A band-filling lower bound for the Hubbard model on the zigzag ladder at n = 1

Spin-½ electrons move on an infinite one-dimensional lattice. The bonds are of two types:
  α (first neighbours): j–(j+1), with t = 1
  β (second neighbours): j–(j+2), with t = 0.8
Each site has four bonds.

  H = −Σ_bonds t T_ij + Σ_sites U d_i,

with T_ij = Σ_σ (c†_iσ c_jσ + h.c.), n_i = n_i↑ + n_i↓ and d_i = n_i↑ n_i↓. Here U = 4. There is n = 1 electron per site, and e is the ground-state energy per site. How well does Pauli's principle for the Hubbard operators bound e?

Bounds are rounded outwards (lower ones down, upper ones up). Gaps and percentages come from the printed numbers.

All sites are equivalent, so a ground state averaged over lattice symmetries and spin rotations has ⟨n_iσ⟩ = 1/2. Split c_σ into ξ_σ = c_σ(1 − n_−σ) and η_σ = c_σ n_−σ. Their mean anticommutators are 1/2 and 1/2, with no cross term. On a site Σ_σ η†η = 2d and ξ†η = 0, so for any μ and λ, H − μN is a quadratic form in (ξ, η). Each level ε of the hopping matrix gives it the block [[ε − μ, ε − λ], [ε − λ, ε − μ + 2]]. Since 0 ≤ A†A ≤ {A, A†} for any sum A of these operators, the matching block of occupations lies between 0 and diag(1/2, 1/2). Its least energy f is the sum of the negative eigenvalues of that diagonal matrix times the form's block. They solve E² − τE + D = 0, with τ the product's trace and D its determinant. With both spins,
  e ≥ μ + 2 avg f(ε),
where avg is the mean over the levels.

The band is ε = −2 cos k − 1.6 cos 2k. Let w sum the products of t over the walks of j steps from the origin to each site. By j:
    1: 1 on (−1), (1); 0.8 on (−2), (2). Σw² = 3.28.
    2: 3.28 on (0); 1.6 on (−3), (−1), (1), (3); 1 on (−2), (2); 0.64 on (−4), (4). Σw² = 23.8176.
    3: 6.84 on (−1), (1); 6.336 on (−2), (2); 4.8 on (0); 2.92 on (−3), (3); 2.4 on (−4), (4); 1.92 on (−5), (5); 0.512 on (−6), (6). Σw² = 233.37088.
    4: 23.8176 on (0); 18.944 on (−1), (1); 15.744 on (−3), (3); 15.52 on (−2), (2); 10.3184 on (−4), (4); 5.248 on (−5), (5); 3.84 on (−6), (6); 2.048 on (−7), (7); 0.4096 on (−8), (8). Σw² ≈ 2568.8.
    5: 67.088 on (−1), (1); 62.72 on (0); 61.9968 on (−2), (2); 45.192 on (−3), (3); 36.48 on (−4), (4); 28.392 on (−5), (5); 15.8784 on (−6), (6); 8.448 on (−7), (7); 5.12 on (−8), (8); 2.048 on (−9), (9); 0.32768 on (−10), (10). Σw² ≈ 29689.
The moment M_j = avg ε^j is (−1)^j w at the start, and M_2j = Σw². These and longer walks give M_1 = 0, M_2 = 3.28, M_3 = −4.8, M_4 = 23.8176, M_5 = −62.72, M_6 = 233.37088, M_7 = −735.7056 and M_8 ≈ 2568.8. Numbers marked ≈ are rounded from exact fractions, which the later steps use.

A site's |t| add up to 3.6, so x = ε/3.6 lies in [−1, 1], and any polynomial p(x) ≤ f there gives a bound. It suffices that p ≤ 0, p ≤ τ and p² − τp + D ≥ 0, which exact root isolation confirms. The mean of x^j is M_j/3.6^j, shown rounded where it is long.
  μ = 0.9, λ = 0: τ = ε + 0.1, D = 0.05ε − 0.2475, p = −1.568x² + 1.8x − 0.588, and 0.9 + 2(−0.588 − 1.568 × 41/162) gives e ≥ −1.0697.
  μ = 1.4, λ = 0.6: τ = ε − 0.4, D = 0.1ε − 0.3, p = −0.281x⁴ − 1.213x³ − 1.673x² + 2.598x − 0.82, and 1.4 + 2(−0.82 − 1.673 × 41/162 − 1.213 × (−25/243) − 0.281 × 0.14180) gives e ≥ −0.9170.
  μ = 1.5, λ = 0.5: τ = ε − 0.5, D = −0.25, p = −0.189x⁶ + 0.718x⁵ + 1.045x⁴ − 1.159x³ − 2.156x² + 2.488x − 0.827, and 1.5 + 2(−0.827 − 2.156 × 41/162 − 1.159 × (−25/243) + 1.045 × 0.14180 + 0.718 × (−0.10373) − 0.189 × 0.10721) gives e ≥ −0.9000.
For the last, with each entry rounded from its exact value:
ε | τ | D | roots | f | p
−3.6 | −4.100 | −0.250 | −4.160, 0.060 | −4.160 | −4.174
−2.7 | −3.200 | −0.250 | −3.276, 0.076 | −3.276 | −3.290
−1.8 | −2.300 | −0.250 | −2.404, 0.104 | −2.404 | −2.425
−0.9 | −1.400 | −0.250 | −1.560, 0.160 | −1.560 | −1.562
0 | −0.500 | −0.250 | −0.809, 0.309 | −0.809 | −0.827
0.9 | 0.400 | −0.250 | −0.339, 0.739 | −0.339 | −0.353
1.8 | 1.300 | −0.250 | −0.170, 1.470 | −0.170 | −0.182
2.7 | 2.200 | −0.250 | −0.108, 2.308 | −0.108 | −0.195
3.6 | 3.100 | −0.250 | −0.079, 3.179 | −0.079 | −0.080

Upper bounds come from trial states. Uncorrelated sites, filled at random so as to minimize just the on-site terms, have energy 0. A Hartree–Fock state in a quadrupled cell (local spins up to 0.35, hardly any net spin) gives e ≤ −0.5335. Matrix-product states of bond dimension 16, 40 and 100 give e ≤ −0.6169, −0.6347 and −0.6415. A gap is the distance from a lower bound to −0.6415, relative to the energy 0.6415 gained over the uncorrelated sites.

Higher degrees use longer walks:
highest degree allowed | μ | λ | lower bound | gap | seconds
2 | 0.9 | 0 | −1.0697 | 67% | 0.3
4 | 1.4 | 0.6 | −0.9170 | 43% | 0.4
6 | 1.5 | 0.5 | −0.9000 | 40% | 0.5
8 | 1.3 | 0.47 | −0.8765 | 37% | 0.5
12 | 1.38 | 0.48 | −0.8749 | 36% | 0.9
16 | 1.41 | 0.48 | −0.8743 | 36% | 0.8
24 | 1.36 | 0.48 | −0.8743 | 36% | 5

Bounding the two parts of H separately gives −1.4260 for the free band (at degree 24) and 0 for the on-site term, a gap of 122%. The table's last row closes 70% of that. With λ = μ, so that no multiple of ξ†η = 0 is added to H − μ Σ c†c, degree 24 gives −1.0929 in place of −0.8743.

Anderson's bound instead spreads one cell of H − μN over equivalent terms of an operator h on the sites 0 1 2 3 4 5, numbered from 1, and takes its lowest level over all particle numbers. The best weights, at μ = 2.33, round to
  h = −0.21(T_12 + T_56)/2 − 0.48(T_23 + T_45)/2 − 0.31 T_34 − 0.31(T_13 + T_46)/2 − 0.49(T_24 + T_35)/2 + 0.36(d_1 + d_6)/2 + 1.24(d_2 + d_5)/2 + 2.4(d_3 + d_4)/2 − 0.21(n_1 + n_6)/2 − 0.67(n_2 + n_5)/2 − 1.45(n_3 + n_4)/2.
With 0, 1, 2, … electrons the lowest levels are about 0.00, −1.31, −2.39, −2.73, −3.01, −3.092, −3.100, −3.064, −2.97, −2.64, −2.19, −1.48, −0.66. The proved minimum gives e ≥ −3.0998 + 2.33 = −0.7698. A separate certificate, not shown, has less rounded coefficients, and its own minimum over all particle numbers gives −0.7685.
Below, U varies, and new upper bounds are from mean-field states.
U | separate parts | degree 24 | cluster | upper bound
1 | −1.4260 | −1.2229 | −1.3028 | −1.1664
2 | −1.4260 | −1.0800 | −1.1001 | −0.9184
4 | −1.4260 | −0.8743 | −0.7685 | −0.6415
8 | −1.4260 | −0.6183 | −0.4177 | −0.2939
16 | −1.4260 | −0.3723 | −0.2107 | −0.1519
The cluster beats the degree-24 bound at U = 4, 8 and 16.

Result: −0.7685 ≤ e ≤ −0.6415, a gap of 20%. The lower bound comes from the separate certificate for the cluster. The best mean-field energy found, −0.5335, is too high by 0.1080 to 0.2350.